He⁺ in a harmonic well, m = 2: a two-sided bound from Temple's inequality, and the terms that raise the lower bound

An electron moves at distance r from a charge 2 fixed at the origin, and at distance ρ from the z axis. A harmonic trap centred on the origin has frequency 0.4 along z and 0 across. E is the lowest level with angular momentum 2 about the z axis. In atomic units
  H = −∇²/2 + V, with V = 2z²/25 − 2/r.
The task is to bound E from both sides, without a basis set. Proved bounds are rounded outwards at each step, starting from unrounded values. The window and the final percentages come from the printed energies, and a number after “at most” is rounded up.

The configurations are 0 ≤ ρ ≤ r, and V = −2/r + 2r²/25 − 2ρ²/25. The lowest state is unique and has no nodes beyond those that its symmetry forces, so it is χ times a function of r and ρ, where χ = (x + iy)². As ∇²χ = 0, ∇²(χf) = χΔf, where Δf = ∇²f + 2∇χ·∇f/χ. Then
  |∇r|² = 1, |∇ρ|² = 1, ∇r·∇ρ = ρ/r, Δr = 6/r, Δρ = 5/ρ.

Let E₁ be the next level among states of this form, or the start of their continuum if there is none. On these states (H − E)(H − E₁) ≥ 0, as no level lies between. For a trial state with mean ⟨H⟩ < E₁ and variance σ² = ⟨H²⟩ − ⟨H⟩², that gives
  ⟨H⟩ − σ²/(E₁ − ⟨H⟩) ≤ E ≤ ⟨H⟩ (Temple's inequality).
E₁ may be replaced by a proved lower bound that is still above ⟨H⟩, but not by a variational estimate, which is too high. So first bound E₁ from below.

Share the kinetic energy between K = −κ∇²/2 − 2/r and L = −η²∇²/2 + 2z²/25, with κ + η² = 1.
Take K first. This is hydrogen-like, with levels −2/(κn²), and among all states with this symmetry there is one with n = 3 below those with n = 4. So its two lowest levels are at least K₀ = −2/(9κ) and K₁ = −1/(8κ).
Now take L. This is an oscillator with frequencies 0 across the axis and 0.4η along it. Motion across the axis is free, so the spectrum is continuous from its lowest point. So its two lowest levels are at least L₀ = 0.2η and L₁ = 0.2η.
By Weyl's inequality, E₁ is at least K₁ + L₀ and at least K₀ + L₁. Scan η from 0 to 0.95 in steps of 0.05. Some of the results, including the best, are:
  η | K₁ + L₀ | K₀ + L₁
  0 | −0.125 | −0.223
  0.3 | −0.078 | −0.185
  0.6 | −0.076 | −0.228
  0.9 | −0.478 | −0.990
  0.5 | −0.067 | −0.197
The best is η = 0.5, which proves E₁ ≥ −0.067.

Another way is to use 1/r ≤ 1/ρ, where ρ is the distance from the axis. The motions along and across the axis then separate. Across it, there is a two-dimensional hydrogen-like atom, with levels −2/n², and with this angular momentum the lowest two have n = 5/2 and 7/2, and are −8/25 and −8/49. Along it, there is an oscillator of frequency 0.4, whose two lowest levels of this symmetry are 0.2 and 1. Exciting one or the other gives at least 0.036 or 0.680, which proves E₁ ≥ 0.036.

The better of these is E₁ ≥ 0.036. Now take ψ = χP exp(−S). For any function g,
  H(χg exp(−S)) = χ(Wg + ∇S·∇g − Δg/2) exp(−S), with W = V + ΔS/2 − |∇S|²/2.
The variance is the mean square of Hψ/ψ − ⟨H⟩, the deviation of the local energy. Each round shows how much of it lies in a few regions, but chooses its term by scanning a fixed list of 16 terms for P and 3 for S. A constant in a denominator is tried at two values, and the better is used. Terms are ranked by the lower bound that they give. The best term, one of the next four, the one with the lowest ⟨H⟩ and a few drawn at random are shortlisted and optimized more thoroughly, and the best of them is kept. A large variational calculation, which is no part of the proof, is done first to set the regions and the constants, to measure gains and to judge when to stop.
The tables below are only computed. Those of the shortlists use unrounded values, and leave out near-ties with the best. For each state that is kept, P is optimized again after S is rounded, and ⟨H⟩ and σ² are enclosed by quadrature with rigorous error bounds.

Start with S = 1.03r and P = 1. The local energy is
  W = 1.09/r − 0.53045 + 0.08r² − 0.08ρ²,
so its mean and variance follow from those of its terms, which are shown rounded:
  term | mean | covariances with the terms so far
  1/r | 0.3433333 | 0.023576
  r² | 13.19634 | −1.1327, 105.73
  ρ² | 11.311151 | −0.9709, 90.626, 85.295
Then ⟨H⟩ ≈ −0.00540 and σ² ≤ 0.0624. Temple's correction is at most 0.0624/0.0414 ≤ 1.51, which proves −1.52 ≤ E ≤ −0.0054.

Round 1. Of four regions, which may overlap, those with the most variance are:
  region | probability | share of σ² | mean deviation there
  r < 2.5 | 26% | 17% | 0.11
  r > 6 | 4% | 27% | 0.17
  ρ < 2 | 18% | 20% | 0.20
With S = αr, some shortlisted terms for P have these values of ∇S·∇g − Δg/2:
  g = ρ⁶/r⁴: −30ρ⁴/r⁴ + 26ρ⁶/r⁶ + 2αρ⁶/r⁵
  g = ρ²: 2αρ²/r − 6
  g = r: α − 3/r
  g = rρ²: −6r − 5ρ²/r + 3αρ²
With all the parameters optimized again for each shortlisted term:
  term | its coefficient | ⟨H⟩ | σ² | lower bound
  ρ⁶/r⁴ in P | 0.15 | −0.06942 | 0.0192 | −0.252
  ρ² in P | 0.46 | −0.05297 | 0.0207 | −0.286
  r in P | 2.4 | −0.01215 | 0.0426 | −0.897
  r² in S | 0.072 | −0.01276 | 0.0346 | −0.722
  r² − ρ² in S | 0.14 | −0.08251 | 6.01×10⁻⁴ | −0.0876
  rρ² in P | 0.29 | −0.05349 | 0.0241 | −0.323
Keep r² − ρ² in S. Rounded, S = 0.68r + 0.144(r² − ρ²) and P = 1.
Then ⟨H⟩ ≈ −0.082588 and σ² ≤ 5.93×10⁻⁴. Temple's correction is at most 5.93×10⁻⁴/0.118 ≤ 0.00503, which proves −0.08762 ≤ E ≤ −0.08258.

Round 2. Of four regions, which may overlap, those with the most variance are:
  region | probability | share of σ² | mean deviation there
  r > 6 | 21% | 36% | 0.018
  ρ < 2 | 5% | 24% | −0.025
  ρ > 6 | 19% | 32% | 0.017
With S = αr + β(r² − ρ²), some shortlisted terms for P have these values of ∇S·∇g − Δg/2:
  g = r: −3/r + α + 2βr − 2βρ²/r
  g = ρ⁴: 4αρ⁴/r − 16ρ²
With all the parameters optimized again for each shortlisted term:
  term | its coefficient | ⟨H⟩ | σ² | lower bound
  ρ²/(r(10 + r)) in P | −1.2 | −0.082592 | 3.04×10⁻⁴ | −0.08516
  r in P | −0.087 | −0.082651 | 4.73×10⁻⁴ | −0.08663
  ρ² in S | 0.014 | −0.082822 | 4.33×10⁻⁴ | −0.08646
  ρ⁴ in P | no gain (meaning under about 1% of what is left to gain)
  r² in S | 0.014 | −0.082823 | 4.33×10⁻⁴ | −0.08646
Keep ρ²/(r(10 + r)) in P, although r² in S gives a lower ⟨H⟩. Rounded, S = 0.59r + 0.167(r² − ρ²) and P = 1 − 1.1ρ²/(r(10 + r)).
Then ⟨H⟩ ≈ −0.082481 and σ² ≤ 3.19×10⁻⁴. Temple's correction is at most 3.19×10⁻⁴/0.118 ≤ 0.00271, which proves −0.08520 ≤ E ≤ −0.08248.

Round 3. Of four regions, which may overlap, those with the most variance are:
  region | probability | share of σ² | mean deviation there
  r > 6 | 22% | 47% | 0.021
  ρ < 2 | 5% | 14% | −0.011
  ρ > 6 | 21% | 45% | 0.021
With S = αr + β(r² − ρ²), some shortlisted terms for P have these values of ∇S·∇g − Δg/2:
  g = r² − ρ²: −1 + 2αr − 2αρ²/r + 4βr² − 4βρ²
  g = 1/(10 + r²): 7/(10 + r²)² − 2αr/(10 + r²)² − 4βr²/(10 + r²)² + 4βρ²/(10 + r²)² − 4r²/(10 + r²)³
  g = ρ⁴/(10 + r)²: −16ρ²/(10 + r)² + 4αρ⁴/(r(10 + r)²) + 14ρ⁴/(r(10 + r)³) − 2αρ⁴/(10 + r)³ − 4βrρ⁴/(10 + r)³ + 4βρ⁶/(r(10 + r)³) − 3ρ⁴/(10 + r)⁴
  g = ρ⁶/r⁵: −30ρ⁴/r⁵ + 30ρ⁶/r⁷ + αρ⁶/r⁶ − 10βρ⁶/r⁵ + 10βρ⁸/r⁷
With all the parameters optimized again for each shortlisted term:
  term | its coefficient | ⟨H⟩ | σ² | lower bound
  r² in S | 0.012 | −0.083551 | 1.20×10⁻⁴ | −0.08456
  r in P | 0.30 | −0.083767 | 1.37×10⁻⁴ | −0.08491
  r² − ρ² in P | −0.017 | −0.082889 | 1.94×10⁻⁴ | −0.08452
  1/(10 + r²) in P | −2.7 | −0.083605 | 1.66×10⁻⁴ | −0.08499
  ρ²/(r(2 + r)) in P | 0.16 | −0.083269 | 2.14×10⁻⁴ | −0.08506
  ρ⁴/(10 + r)² in P | 0.0022 | −0.081899 | 3.82×10⁻⁴ | −0.08514
  ρ⁶/r⁵ in P | 0.013 | −0.082274 | 3.19×10⁻⁴ | −0.08497
Keep r² − ρ² in P, although r in P gives a lower ⟨H⟩. Rounded, S = 0.6r + 0.14(r² − ρ²) and P = 1 − 1.1ρ²/(r(10 + r)) − 0.0162(r² − ρ²).
Then ⟨H⟩ ≈ −0.083093 and σ² ≤ 1.72×10⁻⁴. Temple's correction is at most 1.72×10⁻⁴/0.119 ≤ 0.00145, which proves −0.08455 ≤ E ≤ −0.08309.

Round 4. Of four regions, which may overlap, those with the most variance are:
  region | probability | share of σ² | mean deviation there
  r < 2.5 | 9% | 23% | −0.004
  r > 6 | 20% | 44% | 0.017
  ρ > 6 | 19% | 43% | 0.018
With S = αr + β(r² − ρ²), some shortlisted terms for P have these values of ∇S·∇g − Δg/2:
  g = r²: −7 + 2αr + 4βr² − 4βρ²
  g = ρ⁴/r²: −16ρ²/r² + 11ρ⁴/r⁴ + 2αρ⁴/r³ − 4βρ⁴/r² + 4βρ⁶/r⁴
  g = 1/(50 + r²): 7/(50 + r²)² − 2αr/(50 + r²)² − 4βr²/(50 + r²)² + 4βρ²/(50 + r²)² − 4r²/(50 + r²)³
With all the parameters optimized again for each shortlisted term:
  term | its coefficient | ⟨H⟩ | σ² | lower bound
  r² in P | −0.0015 | −0.083635 | 9.53×10⁻⁵ | −0.08443
  ρ²/(r(2 + r)) in P | 0.30 | −0.083790 | 4.77×10⁻⁵ | −0.08419
  ρ² in S | 0.0092 | −0.083750 | 5.34×10⁻⁵ | −0.08420
  ρ⁴/r² in P | −0.0010 | −0.083476 | 1.20×10⁻⁴ | −0.08448
  1/(50 + r²) in P | 37 | −0.083841 | 4.41×10⁻⁵ | −0.08421
Keep ρ²/(r(2 + r)) in P, although 1/(50 + r²) in P gives a lower ⟨H⟩. Rounded, S = 0.58r + 0.144(r² − ρ²) and P = 1 − 1.9ρ²/(r(10 + r)) − 0.014(r² − ρ²) + 0.3ρ²/(r(2 + r)).
Then ⟨H⟩ ≈ −0.0837694 and σ² ≤ 5.04×10⁻⁵. Temple's correction is at most 5.04×10⁻⁵/0.119 ≤ 4.24×10⁻⁴, which proves −0.084194 ≤ E ≤ −0.083769.

Round 5. Of four regions, which may overlap, those with the most variance are:
  region | probability | share of σ² | mean deviation there
  r > 6 | 17% | 41% | 0.007
  ρ < 2 | 6% | 21% | −0.002
  ρ > 6 | 16% | 36% | 0.006
With S = αr + β(r² − ρ²), some shortlisted terms for P have these values of ∇S·∇g − Δg/2:
  g = rρ⁴: −16rρ² − 7ρ⁴/r + 5αρ⁴ + 2βrρ⁴ − 2βρ⁶/r
With all the parameters optimized again for each shortlisted term:
  term | its coefficient | ⟨H⟩ | σ² | lower bound
  rρ⁴ in P | 0.00000023 | −0.0837405 | 4.89×10⁻⁵ | −0.084149
  1/(10 + r²) in P | −2.4 | −0.0838282 | 2.76×10⁻⁵ | −0.084058
  ρ⁴ in P | 0.0000042 | −0.0836904 | 5.35×10⁻⁵ | −0.084137
  ρ² in S | 0.0056 | −0.0838083 | 3.22×10⁻⁵ | −0.084077
Keep 1/(10 + r²) in P. Rounded, S = 0.63r + 0.14(r² − ρ²) and P = 1 − 1.96ρ²/(r(10 + r)) − 0.014(r² − ρ²) + 0.37ρ²/(r(2 + r)) − 2.3/(10 + r²).
Then ⟨H⟩ ≈ −0.0838357 and σ² ≤ 2.70×10⁻⁵. Temple's correction is at most 2.70×10⁻⁵/0.119 ≤ 2.27×10⁻⁴, which proves −0.084063 ≤ E ≤ −0.083835.

Round 6. Of four regions, which may overlap, those with the most variance are:
  region | probability | share of σ² | mean deviation there
  r > 6 | 15% | 44% | −0.0033
  ρ < 2 | 6% | 19% | −0.0031
  ρ > 6 | 14% | 40% | −0.0041
With S = αr + β(r² − ρ²), some shortlisted terms for P have these values of ∇S·∇g − Δg/2:
  g = ρ⁶/r⁴: −30ρ⁴/r⁴ + 26ρ⁶/r⁶ + 2αρ⁶/r⁵ − 8βρ⁶/r⁴ + 8βρ⁸/r⁶
  g = ρ²: 2αρ²/r − 6
With all the parameters optimized again for each shortlisted term:
  term | its coefficient | ⟨H⟩ | σ² | lower bound
  ρ⁶/r⁴ in P | 0.0016 | −0.0837991 | 1.80×10⁻⁵ | −0.083949
  ρ² in S | 0.0023 | −0.0838030 | 2.98×10⁻⁵ | −0.084051
  ρ⁴/r² in P | 0.0018 | −0.0837695 | 2.42×10⁻⁵ | −0.083972
  ρ² in P | 0.0013 | −0.0838323 | 2.22×10⁻⁵ | −0.084018
  r in P | 0.029 | −0.0838565 | 1.84×10⁻⁵ | −0.084010
Keep ρ⁶/r⁴ in P, although r in P gives a lower ⟨H⟩. Rounded, S = 0.625r + 0.142(r² − ρ²) and P = 1 − 2.35ρ²/(r(10 + r)) − 0.0122(r² − ρ²) + 0.48ρ²/(r(2 + r)) − 2.6/(10 + r²) + 0.0016ρ⁶/r⁴.
Then ⟨H⟩ ≈ −0.0837946 and σ² ≤ 1.86×10⁻⁵. Temple's correction is at most 1.86×10⁻⁵/0.119 ≤ 1.57×10⁻⁴, which proves −0.083952 ≤ E ≤ −0.083794.

Round 7. Of four regions, which may overlap, those with the most variance are:
  region | probability | share of σ² | mean deviation there
  r > 6 | 17% | 73% | 0.0037
  ρ < 2 | 6% | 11% | −0.0037
  ρ > 6 | 16% | 71% | 0.0038
With all the parameters optimized again for each shortlisted term:
  term | its coefficient | ⟨H⟩ | σ² | lower bound
  r² in P | no gain
  ρ⁶/r⁵ in P | no gain
  1/(50 + r²) in P | −11 | −0.0838101 | 1.33×10⁻⁵ | −0.083921
  r² in S | 0.0025 | −0.0838417 | 1.21×10⁻⁵ | −0.083942
  ρ² in S | 0.0025 | −0.0838417 | 1.21×10⁻⁵ | −0.083942
  ρ² in P | no gain
Keep 1/(50 + r²) in P, although r² in S gives a lower ⟨H⟩. Rounded, S = 0.64r + 0.147(r² − ρ²) and P = 1 − 2.33ρ²/(r(10 + r)) − 0.0099(r² − ρ²) + 0.52ρ²/(r(2 + r)) − 2.5/(10 + r²) + 0.0013ρ⁶/r⁴ − 11/(50 + r²).
Then ⟨H⟩ ≈ −0.0837970 and σ² ≤ 1.50×10⁻⁵. Temple's correction is at most 1.50×10⁻⁵/0.119 ≤ 1.27×10⁻⁴, which proves −0.083924 ≤ E ≤ −0.083796.
Only seven rounds were planned, so stop here.

The best of these bounds are −0.083924 ≤ E ≤ −0.083835. The window is 8.9×10⁻⁵ wide, at most 3.2×10⁻⁴ of the binding energy below the continuum for this symmetry at 0.2. The large variational calculation gives E ≈ −0.0838790 and E₁ ≤ 0.051 (computed). So 51% of the window lies below E, and a better bound on E₁ could cut Temple's correction by at most 12%.